Free energy of the Ashkin–Teller model on the hyperkagome lattice

The infinite hyperkagome lattice has sites A to F in each cell (x,y,z). The bonds are A–B(1,0,0), A–C, A–D, A–F(0,0,−1), B–C, B–E, B–F(−1,0,−1), C–D, C–E, D–E(0,−1,0), D–F, E–F(0,1,0) and their translates, where a bare letter means cell 0. Each site has an arrow at 0, 1, 2 or 3 right angles. δᵢⱼ is 1 for parallel arrows, oᵢⱼ is 1 for opposite ones, and both are otherwise 0. The Boltzmann weight has a factor (11/10)^δᵢⱼ · (1/2)^oᵢⱼ for each bond. Z sums these weights on a box of N sites with free boundaries. Bound p = lim (ln Z)/N, which is −βf per site.

Bounds are rounded outwards (lower ones down, upper ones up). Gaps and percentages come from the printed numbers.

The best product state found is uniform. By Gibbs–Bogoliubov, p is at least any state's entropy plus its mean log weight, here ln 4 + (1/2) ln(11/10) + (1/2) ln(1/2), so p ≥ 1.0873.

Order the sites by z, then y, then x, then letter, and write the weight as a product of one factor W per site, which depends on that site and on a few earlier ones, its shield. Summing over the last site turns its W into a number R(shield), and so on backwards, so each site multiplies Z by between min R and max R. Moving a positive factor from some sites in one W to their translates in another leaves p unchanged, and can make R more even. Each site is numbered 0, and its shield 1, 2, … is the first k of its list, but always includes those before the semicolon, with which it interacts.
A: F(0,0,−1); E(0,−1,0), A(−1,0,0), F(−1,0,−1), E(1,−1,0), F(1,0,−1), F(0,1,−1)
B: A(−1,0,0), F(−1,0,−1); A, E(0,−1,0), F(0,1,−1), F(−1,1,−1), E(−1,0,0)
C: B, A; E(0,−1,0), F(0,1,−1), F(−1,1,−1), F(−1,0,0), E(−1,0,0)
D: C, A, E(0,−1,0); F(−1,0,0), F(−1,−1,0), E(1,−1,0), F(0,−1,0)
E: C, B; F(0,1,−1), F(−1,1,−1), E(−1,0,0), F(0,2,−1), F(−1,0,0)
F: D, E(0,−1,0); F(−1,0,0), F(−1,−1,0), E(1,−1,0), F(0,−1,0), E
Shield states are listed up to rotations and reflections of all the spins together.

With nothing moved, only the sites that interact with site 0 matter.
A: W = (11/10)^δ₀₁ · (1/2)^o₀₁, and R = 11/10 + 2 + 1/2 = 18/5 always.
B: W = (11/10)^(δ₀₁ + δ₀₂) · (1/2)^(o₀₁ + o₀₂), so R(00) = 121/100 + 2 + 1/4 = 173/50, R(01) = 2×11/10 + 2×1/2 = 16/5, R(02) = 2×11/20 + 2 = 31/10.
C: W = (11/10)^(δ₀₁ + δ₀₂) · (1/2)^(o₀₁ + o₀₂), so R(00) = 121/100 + 2 + 1/4 = 173/50, R(01) = 2×11/10 + 2×1/2 = 16/5, R(02) = 2×11/20 + 2 = 31/10.
D: W = (11/10)^(δ₀₁ + δ₀₂ + δ₀₃) · (1/2)^(o₀₁ + o₀₂ + o₀₃), so R(000) = 1331/1000 + 2 + 1/8 = 432/125, R(001) = R(010) = R(011) = 121/100 + 11/10 + 1/4 + 1/2 = 153/50, R(002) = R(020) = R(022) = 121/200 + 2 + 11/40 = 72/25, R(012) = R(013) = R(021) = 2×11/20 + 11/10 + 1/2 = 27/10.
E: W = (11/10)^(δ₀₁ + δ₀₂) · (1/2)^(o₀₁ + o₀₂), so R(00) = 121/100 + 2 + 1/4 = 173/50, R(01) = 2×11/10 + 2×1/2 = 16/5, R(02) = 2×11/20 + 2 = 31/10.
F: W = (11/10)^(δ₀₁ + δ₀₂) · (1/2)^(o₀₁ + o₀₂), so R(00) = 121/100 + 2 + 1/4 = 173/50, R(01) = 2×11/10 + 2×1/2 = 16/5, R(02) = 2×11/20 + 2 = 31/10.
Hence 18/5 × 31/10 × 31/10 × 27/10 × 31/10 × 31/10 ≤ e^(6p) ≤ 18/5 × 173/50 × 173/50 × 432/125 × 173/50 × 173/50, and 1.133 ≤ p ≤ 1.248.

At k = 1, move factors from 1,2 of B to 0,1 of A; 1,2 of D to 0,2 of C; 1,2 of E to 0,1 of C and 1,2 of F to 0,3 of D.
A: W = (11/10)^δ₀₁ · (1/2)^o₀₁ · (13/12)^δ₀₁ · (27/28)^o₀₁, and R = 143/120 + 2 + 27/56 = 1543/420 always.
B: W = (11/10)^(δ₀₁ + δ₀₂) · (1/2)^(o₀₁ + o₀₂) · (12/13)^δ₁₂ · (28/27)^o₁₂, so R(00) = 363/325 + 2×12/13 + 3/13 = 1038/325, R(01) = 2×11/10 + 2×1/2 = 16/5, R(02) = 2×77/135 + 2×28/27 = 434/135.
C: W = (11/10)^(δ₀₁ + δ₀₂) · (1/2)^(o₀₁ + o₀₂) · (17/16)^δ₀₂ · (13/12)^δ₀₁ · (27/28)^o₀₁, so R(00) = 1.393 + 2 + 0.241 = 3.634, R(01) = 1.192 + 1.169 + 0.482 + 0.500 = 3.343, R(02) = 0.5958 + 2 + 0.5635 ≈ 3.159.
D: W = (11/10)^(δ₀₁ + δ₀₂ + δ₀₃) · (1/2)^(o₀₁ + o₀₂ + o₀₃) · (16/17)^δ₁₂ · (13/12)^δ₀₃, so R(000) = 1.357 + 2×0.941 + 0.118 = 3.357, R(001) = 2.966, R(002) = 0.5694 + 2×0.9412 + 0.2804 ≈ 2.732, R(010) = R(011) = 3.161, R(012) = R(013) = 2.746, R(020) = R(022) = 2.930, R(021) = 2.792.
E: W = (11/10)^(δ₀₁ + δ₀₂) · (1/2)^(o₀₁ + o₀₂) · (12/13)^δ₁₂ · (28/27)^o₁₂, so R(00) = 363/325 + 2×12/13 + 3/13 = 1038/325, R(01) = 2×11/10 + 2×1/2 = 16/5, R(02) = 2×77/135 + 2×28/27 = 434/135.
F: W = (11/10)^(δ₀₁ + δ₀₂) · (1/2)^(o₀₁ + o₀₂) · (12/13)^δ₁₂, so R(00) = 363/325 + 2×12/13 + 3/13 = 1038/325, R(01) = 2×11/10 + 2×1/2 = 16/5, R(02) = 2×11/20 + 2 = 31/10.
Hence, rounding outwards, 1543/420 × 1038/325 × 3.159 × 2.732 × 1038/325 × 31/10 ≤ e^(6p) ≤ 1543/420 × 434/135 × 3.634 × 3.358 × 434/135 × 16/5, and 1.151 ≤ p ≤ 1.217.

Next, arbitrary moved factors are optimized for each side separately, the lower one by a local search. The upper bound is then the Markov entropy decomposition, which replaces the entropy per site by that of a site given its shield. Gaps are relative to Δ = p − 1.0874, the gain over uniformly random states, which is 0.0934 at the midpoint of the best bounds.
k | shield states | p ≥ | p ≤ | gap/Δ | time
1 | 23 | 1.157 | 1.208 | 55% | 0.05 s
2 | 25 | 1.159 | 1.206 | 50% | 0.05 s
3 | 60 | 1.1760 | 1.1851 | 9.7% | 0.06 s
4 | 216 | 1.1799 | 1.1820 | 2.2% | 0.1 s
5 | 816 | 1.1802 | 1.1814 | 1.3% | 0.3 s
6 | 3,168 | 1.18066 | 1.18097 | 0.33% | 1 s
7 | 12,480 | 1.18069 | 1.18093 | 0.26% | 20 s

The Bethe approximation, 1.1756, lies 5.4% of Δ below the best lower bound. At k = 4, the upper bound is 1.248 with nothing moved, no better with one-site factors, 1.1839 with pairs and 1.1820 with triples, as with all factors.

The local distribution that attains the k = 7 upper bound has, uncertified, ⟨δᵢⱼ⟩ = 0.324 and ⟨oᵢⱼ⟩ = 0.132, against 0.250 and 0.250 in the product state. With the weight (1/2)^(oᵢⱼ) changed to w^(oᵢⱼ), w = 10/21 gives p ≤ 1.16840 and w = 21/40 gives p ≤ 1.19407. As p is convex in ln w, with slope 2⟨oᵢⱼ⟩, chords to p ≥ 1.18069 prove 0.125 ≤ ⟨oᵢⱼ⟩ ≤ 0.138, averaged over bonds.